Effective mass along ∇x from the ground state's density, in a simple cubic lattice with space group P2₁3

In the infinite continuum, H = −∇² + (∇²√ρ)/√ρ has ground state √ρ, where

ρ = 1 + 0.6 C₁ + 0.1 C₂
C₁ = sin x sin y sin z
C₂ = cos(2x + y) − cos(2x − y) + cyclic

For small k along ∇x the lowest band is φ|k|². Bound φ = m/m*, which is also a mean-field condensate's superfluid fraction at this density. “+ cyclic” adds the two images, under x → y → z → x, of all the terms before it in its sum.

Bounds and percentage ranges are rounded outwards (lower limits down, upper ones up). Percentages come from the printed numbers.

For periodic u, the state √ρ exp(iκ(x + u)) has energy κ²J, where J = ⟨ρ|∇(x + u)|²⟩ is a mean over the cell. The best u is exact to order κ², so φ = min J. Subdividing the cell proves 0.13 ≤ ρ ≤ 1.87, so φ ≥ 0.13. By Cauchy–Schwarz, any conserved current also gives a lower bound. A uniform one gives φ ≥ 1/⟨1/ρ⟩ ≥ 0.89, and straight streamlines (Leggett) the mean of each line's harmonic mean, φ ≥ 0.92. At fixed x, ρ averages to 1, so no u(x) improves on φ ≤ 1.

Any u has a residual r = ∇·ρ∇(x + u), and correcting it would lower J by exactly ⟨r (−∇·ρ∇)⁻¹ r⟩. Replacing ρ there by its extremes puts the minimum between J − R/0.13 and J − R/1.87, where R = ⟨r (−∇²)⁻¹ r⟩. These 25 waves are needed, with −∇²f = tf:

wave | t | mean square
f₁ = cos x sin y sin z | 3 | 1/8
f₂ = cos 2x sin y | 5 | 1/4
f₃ = cos x sin 2z | 5 | 1/4
f₄ = sin x sin z | 2 | 1/4
f₅ = sin 2x | 4 | 1/2
f₆ = sin 2x sin y cos z | 6 | 1/8
f₇ = cos 2x cos y sin z | 6 | 1/8
f₈ = sin x cos 2y sin z | 6 | 1/8
f₉ = cos x sin 2y cos z | 6 | 1/8
f₁₀ = cos x cos y cos 2z | 6 | 1/8
f₁₁ = sin x sin y sin 2z | 6 | 1/8
f₁₂ = sin 2x cos 2y | 8 | 1/4
f₁₃ = sin 2x cos 2z | 8 | 1/4
f₁₄ = sin 3x sin z | 10 | 1/4
f₁₅ = cos x cos 3y | 10 | 1/4
f₁₆ = sin 2x cos 2y cos 2z | 12 | 1/8
f₁₇ = sin 3x cos 2y sin z | 14 | 1/8
f₁₈ = sin 3x sin y sin 2z | 14 | 1/8
f₁₉ = cos 2x cos 3y sin z | 14 | 1/8
f₂₀ = sin 2x sin y cos 3z | 14 | 1/8
f₂₁ = cos x cos 3y cos 2z | 14 | 1/8
f₂₂ = cos x sin 2y cos 3z | 14 | 1/8
f₂₃ = sin 4x | 16 | 1/2
f₂₄ = sin 4x cos 2y | 20 | 1/4
f₂₅ = sin 2x cos 4z | 20 | 1/4

∇x·∇C₁ = f₁ and ∇x·∇C₂ = −4 f₂ − 2 f₃. So u = 0 has r = 0.6 f₁ − 0.4 f₂ − 0.2 f₃ and R = 0.6²×(1/8)/3 + 0.4²×(1/4)/5 + 0.2²×(1/4)/5 ≈ 0.02500, giving 0.807 ≤ φ ≤ 0.987, which gains nothing from below. Next vary u in f₁, f₂ and f₃.

−∇·(C₁∇f₁) = (1/4) f₅ − (1/2) f₁₂ − (1/2) f₁₃ + (3/4) f₁₆
−∇·(C₂∇f₁) = −f₆ + f₈ + f₁₀ − 2 f₁₄ + 2 f₁₅ + 3 f₁₇ + 3 f₂₀ − 3 f₂₁
−∇·(C₁∇f₂) = −(1/2) f₄ + f₈ + (3/2) f₁₄ − 2 f₁₇
−∇·(C₂∇f₂) = −3 f₇ + 3 f₁₁ − 7 f₁₈ + 7 f₁₉ − 4 f₂₃ + 5 f₂₄
−∇·(C₁∇f₃) = f₆ − 2 f₂₀
−∇·(C₂∇f₃) = −f₅ − 3 f₉ − 3 f₁₁ − 7 f₁₈ + 7 f₂₂ + 5 f₂₅

With coefficients c₁, c₂ and c₃, J = 1 − 0.15 c₁ + 0.2 c₂ + 0.1 c₃ + 0.375 c₁² + 1.25 c₂² + 1.25 c₃². Near its minimum, u = 0.2 f₁ − 0.08 f₂ − 0.04 f₃ has J ≈ 0.9750 and
r = −0.024 f₄ − 0.034 f₅ + 0.044 f₆ − 0.024 f₇ + 0.028 f₈ − 0.012 f₉ − 0.02 f₁₀ + 0.012 f₁₁ + 0.06 f₁₂ + 0.06 f₁₃ + 0.112 f₁₄ − 0.04 f₁₅ − 0.09 f₁₆ − 0.156 f₁₇ − 0.084 f₁₈ + 0.056 f₁₉ − 0.108 f₂₀ + 0.06 f₂₁ + 0.028 f₂₂ − 0.032 f₂₃ + 0.04 f₂₄ + 0.02 f₂₅.
Then R ≈ 0.00147 (its largest parts being 21% from f₁₄, 15% from f₁₇ and 9.8% from f₅), so 0.963 ≤ φ ≤ 0.975. The best u has the symmetry of ∇x·∇ρ, and all such waves up to a cutoff give:

symmetrized waves in u | J ≤ | φ ≥ | φ ≤ | width/(1 − φ) | time
14 with t ≤ 5 | 0.9748 | 0.9649 | 0.9741 | 34% | 1 ms
31 with t ≤ 9 | 0.9745 | 0.9666 | 0.9740 | 28% | 1 ms
76 with t ≤ 17 | 0.97332 | 0.97234 | 0.97325 | 3.4% | 2 ms
173 with t ≤ 29 | 0.97317 | 0.97295 | 0.97316 | 0.78% | 13 ms
388 with t ≤ 51 | 0.973129 | 0.973102 | 0.973127 | 0.093% | 17 ms

So 1.027615 ≤ m*/m ≤ 1.027642. Second order in ρ − 1 gives 1 − 0.02500, which is provably too high, by 6.9% to 7.1% of 1 − φ.

Changing the modulation gives:

ρ | second order | certified φ
1 + 0.3 C₁ + 0.05 C₂ | 0.9938 | [0.9936, 0.9937]
1 + 0.1 C₂ | 0.9900 | [0.9898, 0.9899]
1 + 0.6 C₁ | 0.9850 | [0.9845, 0.9846]